6 bosons with linear and harmonic forces in 2D

In the 2D continuum (ħ = 1), 6 bosons have H = Σ pᵢ²/2 + Σ (rᵢⱼ + rᵢⱼ²/10), with 15 pairs. Bound the lowest energy E at zero total momentum.

Final and intermediate bounds are rounded outwards (lower ones down, upper ones up), with their coefficients rounded in the safe direction. Gaps come from the printed numbers.

1. Hall and Post's identity. At zero total momentum Σ pᵢ² = Σ (pᵢ − pⱼ)²/6, so H is 1/3 of a sum over pairs of h = −∇² + 3r + 0.3r².

2. A Coulomb envelope. Positive powers of r are convex in 1/r, so they lie above their tangents, and −∇² − g/r ≥ −g²/(2ℓ + 1)² at angular momentum ℓ.
Touching at r = 0.53, h ≥ −∇² + 3.43281 − 0.9320262/r ≥ 3.43281 − 0.9320262²/1 ≥ 2.564.
So E ≥ 5·2.564 = 12.82.

3. Local energies. If φu > 0 and Q = r(h − ε)(φu)/φ ≥ 0, then h ≥ ε at that angular momentum, by Barta's inequality. The polynomial u is the series solution of Q = 0, cut off and rounded down.
ε = 3.5, φ = exp(−1.3r − 0.21r²): Q = −ru″ − (1 − 2.6r − 0.84r²)u′ + (1.3 − 4.35r + 1.908r² + 0.1236r³)u.
Then u = 1 + 1.3r gives Q ≥ 0.72r − 2.66r² + 2.60r³ + 0.160r⁴ ≥ 0, as 2.66² ≤ 4·0.72·2.60.
ε = 3.75, φ = exp(−2r − 0.21r²): Q = −ru″ − (1 − 4r − 0.84r²)u′ + (2 − 6.91r + 1.32r² + 0.1236r³)u.
Then u = 1 + 2r + 1.27r² gives Q ≥ 0.01r + 1.88r² − 3.879r³ + 1.923r⁴ + 0.1569r⁵ ≥ r²(r − 0.9078)²(2.2078 + 0.1569r), term by term.
ε = 3.81, φ = exp(−2.3r − 0.21r²): Q = −ru″ − (1 − 4.6r − 0.84r²)u′ + (2.3 − 8.26r + 1.068r² + 0.1236r³)u.
Then u = 1 + 2.3r + 1.9r² + 0.65r³ gives Q ≥ 0.01r + 0.002r² + 0.543r³ − 1.42r⁴ + 0.929r⁵ + 0.0803r⁶ ≥ 0, as 1.42² ≤ 4·0.543·0.929.
ε = 3.833, φ = exp(−2.6r − 0.21r²): Q = −ru″ − (1 − 5.2r − 0.84r²)u′ + (2.6 − 9.753r + 0.816r² + 0.1236r³)u.
Then u = 1 + 2.6r + 2.631r² + 1.316r³ + 0.3097r⁴ gives Q ≥ 0.003r + 0.0012r² + 0.001137r³ + 0.19660r⁴ − 0.58087r⁵ + 0.41537r⁶ + 0.038278r⁷ ≥ r⁴(r − 0.65)²(0.465 + 0.038278r), term by term.
The first polynomial gives E ≥ 5·3.5 = 17.5, and the last E ≥ 5·3.833 ≥ 19.16.

4. A trial state. With all 6 in exp(−r²/2), the relative motion has the oscillator energy 5, half of it kinetic, and Σ⟨rᵢⱼ⟩ = 15·√(π/2) ≤ 18.800 and Σ⟨rᵢⱼ²⟩ = 15·2 = 30.

5. The upper bound. Stretching that state by t gives ⟨H⟩ ≤ 5/(2t²) + 18.8t + 3t². At t = 0.6, E ≤ 19.31.

Result: 19.16 ≤ E ≤ 19.31. Relative to the trial state's kinetic energy, (5/2)/0.6² ≈ 6.94, the gaps are 93.5% (Coulomb envelope), 26.1% (first polynomial) and 2.2% (last polynomial). The pair's numerical solution, which guided each ε, would give 19.25 (uncertified).

Second case. 6 bosons have H = Σ pᵢ²/2 + Σ (rᵢⱼ + rᵢⱼ²), with 15 pairs.

1. Hall and Post's identity. At zero total momentum Σ pᵢ² = Σ (pᵢ − pⱼ)²/6, so H is 1/3 of a sum over pairs of h = −∇² + 3r + 3r².

2. A Coulomb envelope.
Touching at r = 0.45, h ≥ −∇² + 4.5225 − 1.15425/r ≥ 4.5225 − 1.15425²/1 ≥ 3.190.
So E ≥ 5·3.190 = 15.95.

3. Local energies.
ε = 5.14, φ = exp(−1.2r − 0.69r²): Q = −ru″ − (1 − 2.4r − 2.76r²)u′ + (1.2 − 3.82r − 0.312r² + 1.0956r³)u.
Then u = 1 + 1.2r gives Q ≥ 0.5r − 1.59r² + 0.721r³ + 1.31r⁴ ≥ r(r − 0.479)²(1.975 + 1.31r), term by term.
ε = 5.28, φ = exp(−1.7r − 0.69r²): Q = −ru″ − (1 − 3.4r − 2.76r²)u′ + (1.7 − 5.41r − 1.692r² + 1.0956r³)u.
Then u = 1 + 1.7r + 0.81r² gives Q ≥ 0.02r + 0.688r² − 1.70r³ + 0.492r⁴ + 0.887r⁵ ≥ r²(r − 0.64)²(1.62 + 0.887r), term by term.
ε = 5.330, φ = exp(−2.1r − 0.69r²): Q = −ru″ − (1 − 4.2r − 2.76r²)u′ + (2.1 − 6.98r − 2.796r² + 1.0956r³)u.
Then u = 1 + 2.1r + 1.562r² + 0.527r³ gives Q ≥ 0.002r + 0.69038r³ − 1.3815r⁴ + 0.23783r⁵ + 0.57738r⁶ ≥ r³(r − 0.77)²(1.12 + 0.57738r), term by term.
The first polynomial gives E ≥ 5·5.14 = 25.7, and the last E ≥ 5·5.330 = 26.65.

4. A trial state. As in the last case.

5. The upper bound. Stretching that state by t gives ⟨H⟩ ≤ 5/(2t²) + 18.8t + 30t². At t = 0.47, E ≤ 26.79.

Result: 26.65 ≤ E ≤ 26.79. Relative to the trial state's kinetic energy, (5/2)/0.47² ≈ 11.3, the gaps are 95.9% (Coulomb envelope), 9.6% (first polynomial) and 1.2% (last polynomial). The pair's numerical solution would give 26.76 (uncertified).